Two-electron density-matrix bounds for the trimethylenemethane radical anion (C₄H₆⁻) with C1–C2 at 2.8 Å, (7e, 6o)

The model geometry is planar D3h, with these bond lengths in Å: C1–C2, C2–C3, C2–C4 1.40; C1–H1, C1–H2, C3–H3, C3–H4, C4–H5, C4–H6 1.08. Angle: H1–C1–C2 122°. From there C1–C2 is set to 2.8 Å, the pieces moving rigidly. H is the Coulomb Hamiltonian of 7 electrons in the 6 natural orbitals of a ²B₂ CASSCF/6-31G solution, with 12 inner orbitals (7 a₁, 5 b₂) kept full. This finite model is defined by its integrals in double precision, and its lower bounds say nothing about the continuum.

Orbitals (C2v labels; main atomic weights):
1 (a₁): σ(C1–C2); C2 2p 38%, C2 2s 35%
2 (b₁): π(C2–C3, C2–C4); C3/C4 2p 60%, C2 2p 40%
3 (a₁): σ*(C1–C2); C1 2p 52%, C1 2s 23%
4 (b₁): C1 2pπ
5 (a₂): nonbonding π; C3/C4 2p 99%
6 (b₁): π*(C2–C3, C2–C4); C2 2p 60%, C3/C4 2p 39%

The determinant Φ with occupations |220210⟩ and unpaired spins up lies at −154.4916 hartree. E is H's lowest doublet eigenvalue, in millihartree (mEh) from there, and −E will be called the correlation energy. How closely does each positivity condition bound E, and what does it forbid?

Energy bounds are rounded outwards (lower ones down, upper ones up). The gaps and percentages that follow come from the printed numbers.

⟨H⟩ is linear in the one- and two-electron density matrices (the moments), so its minimum under conditions that every state obeys is a lower bound, here certified in interval arithmetic. The minimizing moments are called the optimum. With annihilators a, occupations n = a†a and their total N, ⟨B†B⟩ ≥ 0 for any linear combination B of monomials aa (D), a†a† (Q) or a†a (G). For aaa (T1) or a†aa (T2), the three-electron terms cancel in ⟨B†B + BB†⟩ ≥ 0. With S_z = S = 1/2, the sum rules are ⟨X(N↑ − 4)⟩ = ⟨X(N↓ − 3)⟩ = ⟨XS₊⟩ = 0 for X = 1 or a†a. They fix 6 ↑↑, 12 ↑↓ and 3 ↓↓ electron pairs, and 1, 6 and 3 hole pairs. The 314 distinct moments fill blocks of these sizes.
operators | A₁ | A₂ | B₁ | B₂
D, Q, ΔS_z = 0 | 14 | 4 | 12 | 6
D, Q, ΔS_z = ±1 | 4 | 2 | 6 | 3
G, ΔS_z = 0 | 28 | 8 | 24 | 12
G, ΔS_z = ±1 | 14 | 4 | 12 | 6
T1, ΔS_z = ±1/2 | 28 | 17 | 27 | 18
T1, ΔS_z = ±3/2 | 6 | 4 | 4 | 6
T2, ΔS_z = ±1/2 | 96 | 57 | 99 | 54
T2, ΔS_z = ±3/2 | 28 | 17 | 27 | 18

Full CI (46 ²B₂ functions) gives a state Ψ with the leading weights |221110⟩ 0.9226, |211111⟩ 0.0547, |201112⟩ 0.0170, |112111⟩ 0.0029, |021112⟩ 0.0018, |120112⟩ 0.0006 and occupations 1.993, 1.908, 1.003, 1.000, 1.000, 0.097. By symmetry Φ has no weight in it, so the correlation energy here includes a change of configuration. Ψ proves E ≤ −158.5804 and is numerically exact, so a lower bound's gap to that is its own slack.

In the ladder, Pauli caps each spin orbital at one electron. An eigenvalue is the least value of a condition's mean square over B with coefficients of norm 1, and the last column has those below −10⁻⁵ of the next two conditions, at each optimum.
conditions | E ≥ | gap | gap over −E | seconds | eigenvalues
D | −2178 | 2019.4196 | 1273% | 0.2 | Q −2.5, G −8.7
D+Pauli | −2006 | 1847.4196 | 1165% | 0.2 | Q −1.0, G −4.6
DQ | −454 | 295.4196 | 186% | 0.2 | G −0.98, T1 −0.49
DG | −194.8 | 36.2196 | 23% | 0.3 | Q −0.16, T1 −0.15
DQG | −165.82 | 7.2396 | 4.6% | 0.4 | T1 −0.016, T2 −0.025
DQG+T1 | −161.37 | 2.7896 | 1.8% | 0.7 | T2 −0.0048
DQG+T2 | −158.6860 | 0.1056 | 0.067% | 2.7 | T1 −0.00021
DQG+T1+T2 | −158.6787 | 0.0983 | 0.062% | 2.3 | –

D alone lets orbital 2 [π(C2–C3, C2–C4)] hold 3.21 electrons, and Pauli closes 8.5% of the D gap.

The D+Pauli optimum violates Q, for example on orbitals 1 [σ(C1–C2)] and 3 [σ*(C1–C2)]. For B = a†₁↑a†₃↑, B†B = (1−n₁↑)(1−n₃↑) = 1 − n₁↑ − n₃↑ + n₁↑n₃↑ has the rounded mean 0.000 in Ψ, but −1.000 in that optimum. In all, Q closes 84% of the D+Pauli gap. Imposing this inequality alone gives E ≥ −1991, or 1.0% of the gain from Q. All of Q on these 2 orbitals gives E ≥ −1690, or 20% of that gain.

The DQ optimum violates G, for example on orbitals 2 [π(C2–C3, C2–C4)], 4 [C1 2pπ] and 6 [π*(C2–C3, C2–C4)]. Take B₁ = a†₆↓a₄↑ and B₂ = a†₂↓a₄↑.
rounded mean of | Ψ | DQ
B₁†B₁ = n₄↑(1−n₆↓) = n₄↑ − n₄↑n₆↓ | 0.795 | 0.160
B₂†B₂ = (1−n₂↓)n₄↑ = n₄↑ − n₂↓n₄↑ | 0.031 | 0.079
B₁†B₂ = −n₄↑a†₂↓a₆↓ | −0.054 | 0.379
In the last column the cross term's size exceeds the Cauchy–Schwarz limit √(0.160×0.079) = 0.112. For B = B₁ − B₂, ⟨B†B⟩ = 0.160 + 0.079 − 2×0.379 = −0.519, against 0.934 in Ψ. In all, G closes 98% of the DQ gap. Imposing this 2×2 block alone gives E ≥ −452, or 0.7% of the gain from G. All of G on these 3 orbitals gives E ≥ −441, or 4.5% of that gain.

The DG optimum violates Q, for example on orbitals 1 [σ(C1–C2)] and 3 [σ*(C1–C2)]. Take B₁ = a†₃↑a†₃↓ and B₂ = a†₁↑a†₁↓.
rounded mean of | Ψ | DG
B₁†B₁ = (1−n₃↑)(1−n₃↓) = 1 − n₃↑ − n₃↓ + n₃↑n₃↓ | 0.001 | 0.140
B₂†B₂ = (1−n₁↑)(1−n₁↓) = 1 − n₁↑ − n₁↓ + n₁↑n₁↓ | 0.002 | 0.007
B₁†B₂ = a₃↓a₃↑a†₁↑a†₁↓ = a†₁↑a†₁↓a₃↓a₃↑ | 0.000 | −0.140
In the last column the cross term's size exceeds the Cauchy–Schwarz limit √(0.140×0.007) = 0.031. For B = B₁ + B₂, ⟨B†B⟩ = 0.140 + 0.007 − 2×0.140 = −0.133, against 0.003 in Ψ. In all, Q closes 80% of the DG gap. Imposing this 2×2 block alone gives E ≥ −185.6, or 32% of the gain from Q. All of Q on these 2 orbitals gives E ≥ −181.2, or 47% of that gain.

The DQG optimum violates T1, for example on orbitals 2 [π(C2–C3, C2–C4)], 5 [nonbonding π] and 6 [π*(C2–C3, C2–C4)]. Take B₁ = a₆↓a₆↑a₅↑ and B₂ = a₆↑a₅↓a₂↑ (braces are anticommutators).
rounded mean of | Ψ | DQG
{B₁†, B₁} = n₅↑n₆↑n₆↓ + (1−n₅↑)(1−n₆↑)(1−n₆↓) = 1 − n₅↑ − n₆↑ − n₆↓ + n₅↑n₆↑ + n₅↑n₆↓ + n₆↑n₆↓ | 0.621 | 0.636
{B₂†, B₂} = n₂↑n₅↓n₆↑ + (1−n₂↑)(1−n₅↓)(1−n₆↑) | 0.038 | 0.021
{B₁†, B₂} = −[n₆↑ + (1−n₆↑)]a†₅↑a†₆↓a₅↓a₂↑ = −a†₅↑a†₆↓a₅↓a₂↑ | 0.128 | 0.136
In the last column the cross term's size exceeds the Cauchy–Schwarz limit √(0.636×0.021) = 0.116. For B = B₁ − 4B₂, ⟨B†B + BB†⟩ = 0.636 + 16×0.021 − 8×0.136 = −0.116, against 0.205 in Ψ. In all, T1 closes 61% of the DQG gap. Imposing this 2×2 block alone gives E ≥ −165.69, or 2.9% of the gain from T1. All of T1 on these 3 orbitals gives E ≥ −164.48, or 30% of that gain.

The DQG optimum violates T2, for example on orbitals 2 [π(C2–C3, C2–C4)], 3 [σ*(C1–C2)] and 6 [π*(C2–C3, C2–C4)]. Take B₁ = a†₆↑a₃↓a₂↑ and B₂ = a†₆↑a₆↓a₃↑.
rounded mean of | Ψ | DQG
{B₁†, B₁} = n₂↑n₃↓(1−n₆↑) + (1−n₂↑)(1−n₃↓)n₆↑ = n₆↑ + n₂↑n₃↓ − n₂↑n₆↑ − n₃↓n₆↑ | 0.187 | 0.178
{B₂†, B₂} = n₃↑(1−n₆↑)n₆↓ + (1−n₃↑)n₆↑(1−n₆↓) | 0.040 | 0.015
{B₁†, B₂} = [(1−n₆↑) + n₆↑]a†₂↑a†₃↓a₆↓a₃↑ = a†₂↑a†₃↓a₆↓a₃↑ | 0.071 | 0.073
In the last column the cross term's size exceeds the Cauchy–Schwarz limit √(0.178×0.015) = 0.052. For B = B₁ − 2B₂, ⟨B†B + BB†⟩ = 0.178 + 4×0.015 − 4×0.073 = −0.054, against 0.063 in Ψ. In all, T2 closes 99% of the DQG gap. Imposing this 2×2 block alone gives E ≥ −165.68, or 2.0% of the gain from T2. All of T2 on these 3 orbitals gives E ≥ −165.07, or 11% of that gain.

The DQG+T1 optimum violates T2, for example on orbitals 1 [σ(C1–C2)], 3 [σ*(C1–C2)] and 6 [π*(C2–C3, C2–C4)]. Take B₁ = a†₃↑a₆↑a₁↓ and B₂ = a†₁↑a₆↑a₁↓.
rounded mean of | Ψ | DQG+T1
{B₁†, B₁} = n₁↓(1−n₃↑)n₆↑ + (1−n₁↓)n₃↑(1−n₆↑) = n₃↑ − n₁↓n₃↑ + n₁↓n₆↑ − n₃↑n₆↑ | 0.0127 | 0.0167
{B₂†, B₂} = (1−n₁↑)n₁↓n₆↑ + n₁↑(1−n₁↓)(1−n₆↑) | 0.0013 | 0.0004
{B₁†, B₂} = −[n₁↓n₆↑ − (1−n₁↓)(1−n₆↑)]a†₁↑a₃↑ = (1 − n₁↓ − n₆↑)a†₁↑a₃↑ | 0.0009 | 0.0052
In the last column the cross term's size exceeds the Cauchy–Schwarz limit √(0.0167×0.0004) = 0.0026. For B = B₁ − 3B₂, ⟨B†B + BB†⟩ = 0.0167 + 9×0.0004 − 6×0.0052 = −0.0109, against 0.0190 in Ψ. In all, T2 closes 96% of the DQG+T1 gap. Imposing this 2×2 block alone gains next to nothing. All of T2 on these 3 orbitals gives E ≥ −161.29, or 3.0% of the gain from T2.

The optima's moments, here and above, are uncertified. In this selection, n with no arrow counts both spins, and S is an orbital's spin.
rounded mean of | Ψ | DQG+T1+T2 | DQG+T1 | DQG | DQ
n₁ | 1.993 | 1.992 | 1.983 | 1.967 | 1.528
n₂ | 1.908 | 1.908 | 1.905 | 1.908 | 1.665
n₃ | 1.003 | 1.003 | 1.000 | 0.989 | 0.964
n₄ | 1.000 | 1.000 | 1.005 | 1.005 | 1.001
n₅ | 1.000 | 1.000 | 1.004 | 1.025 | 1.249
n₆ | 0.097 | 0.097 | 0.102 | 0.105 | 0.592
a†₆↑a†₆↓a₂↓a₂↑ | −0.125 | −0.125 | −0.133 | −0.151 | −0.087
a†₆↑a†₆↓a₁↓a₁↑ | −0.041 | −0.041 | −0.060 | −0.076 | −0.027
a†₂↑a†₂↓a₁↓a₁↑ | 0.006 | 0.006 | 0.009 | 0.013 | 0.005
S₃·S₅ | −0.476 | −0.476 | −0.469 | −0.464 | −0.325
S₄·S₅ | −0.452 | −0.452 | −0.451 | −0.454 | −0.101

So −158.6787 ≤ E ≤ −158.5804.